Extinction rate of a population with splitting and drift

Each site of an infinite chain is empty (0) or holds a particle (1). Strings of adjacent sites change as follows:
1 → 0 at rate 1
010 → 101 at rate 0.5
01 → 10 at rate 0.5
Bound the gap α above the empty state: the supremum of the rates at which the mean particle number decays exponentially from every finite start.

Bounds are rounded outwards (lower ones down, upper ones up). Percentages come from the printed bounds.

Let [w] count the occurrences of a pattern w, with * for any site, and let a prime denote the expected rate of change. Empty sites can be eliminated, as in [10] = [1] − [11]. Then
[1]′ = −0.5[1] − [11] + 0.5[111]
[11]′ = −2.5[11] + 1.5[1*1] − [111] − 0.5[1*11] − 0.5[11*1] + [1111]
[1*1]′ = 0.5[1] − 0.5[11] − 4[1*1] + 1.5[111] + 1.5[1**1] − 0.5[1*11] + 0.5[11*1] − [1111] − 0.5[1**11] + 0.5[1*111] − 0.5[11**1] + 0.5[111*1]
[111]′ = −3.5[111] + 0.5[1*11] + [11*1] − [1111] − [11*11] + [11111]

Lower bounds. These equations need not close. It is enough to find a combination F, at least a multiple of the particle number, with F′ ≤ −γF in every finite configuration; then α ≥ γ.
- F = [1] has F′ = −0.5[1] − [11] + 0.5[111]. On the configurations 1, 11, 101, 111, 1001, 1011, 1101, 1111, −F′/F is 0.50, 1.00, 0.50, 1.00, 0.50, 0.83, 0.83, 1.00. In general −F′ − 0.5F = 0.5[11] + 0.5[011] ≥ 0, so α ≥ 0.5.
- F = 30[1] − 12[11] − 5[1*1] + 5[111] = 18[1] + 7[01] + 5[001] has F′ = −17.5[1] + 2.5[11] + 2[1*1] + 2[111] − 7.5[1**1] + 11[1*11] + 8.5[11*1] − 12[1111] + 2.5[1**11] − 2.5[1*111] + 2.5[11**1] − 5[11*11] − 2.5[111*1] + 5[11111]. On the configurations 1, 11, 101, 111, 1001, 1011, 1101, 1111, −F′/F is 0.58, 0.68, 0.60, 0.66, 0.71, 0.61, 0.64, 0.65. In general −F′ − 0.58F = 0.1[1] + 0.46[11] + 0.4[011] + [0011] + 0.9[0101] + 5[1001] + 0.1[1100] + 2.5[00011] + 2.5[01001] ≥ 0, so α ≥ 0.58.

Upper bounds. Ending the process once its particles span more than 3 sites only speeds the decay. The shapes 1, 11, 101, 111 then have the generator G = [[−1.5,0,0.5,0], [2,−2.5,0.5,0], [2,0.5,−4,0], [0,2,1,−3.5]]. The vector f = (21, 35, 20, 36) has −Gf = (21.5, 35.5, 20.5, 36) ≤ 1.03f, so α ≤ 1.03. Widths 2, 4, 6, 9, 12 with f optimized give 1.50, 0.802, 0.663, 0.6207, 0.6143 (the last in 3 s).

An F with F′ ≥ −γF likewise gives α ≤ γ. Linear programs over the patterns up to each length, verified in integers, give:
length | α ≥ | α ≤ | seconds
1 | 0.500 | 1.00 | 0.2
2 | 0.500 | 0.863 | 0.2
3 | 0.589 | 0.733 | 0.2
4 | 0.6055 | 0.668 | 0.3
5 | 0.6116 | 0.640 | 0.4
6 | 0.6127 | 0.627 | 0.7
8 | 0.6130 | 0.6169 | 12

So 0.6130 ≤ α ≤ 0.6143, a width of 0.21% of the upper bound. Counts of single sites reach 81% of the upper bound.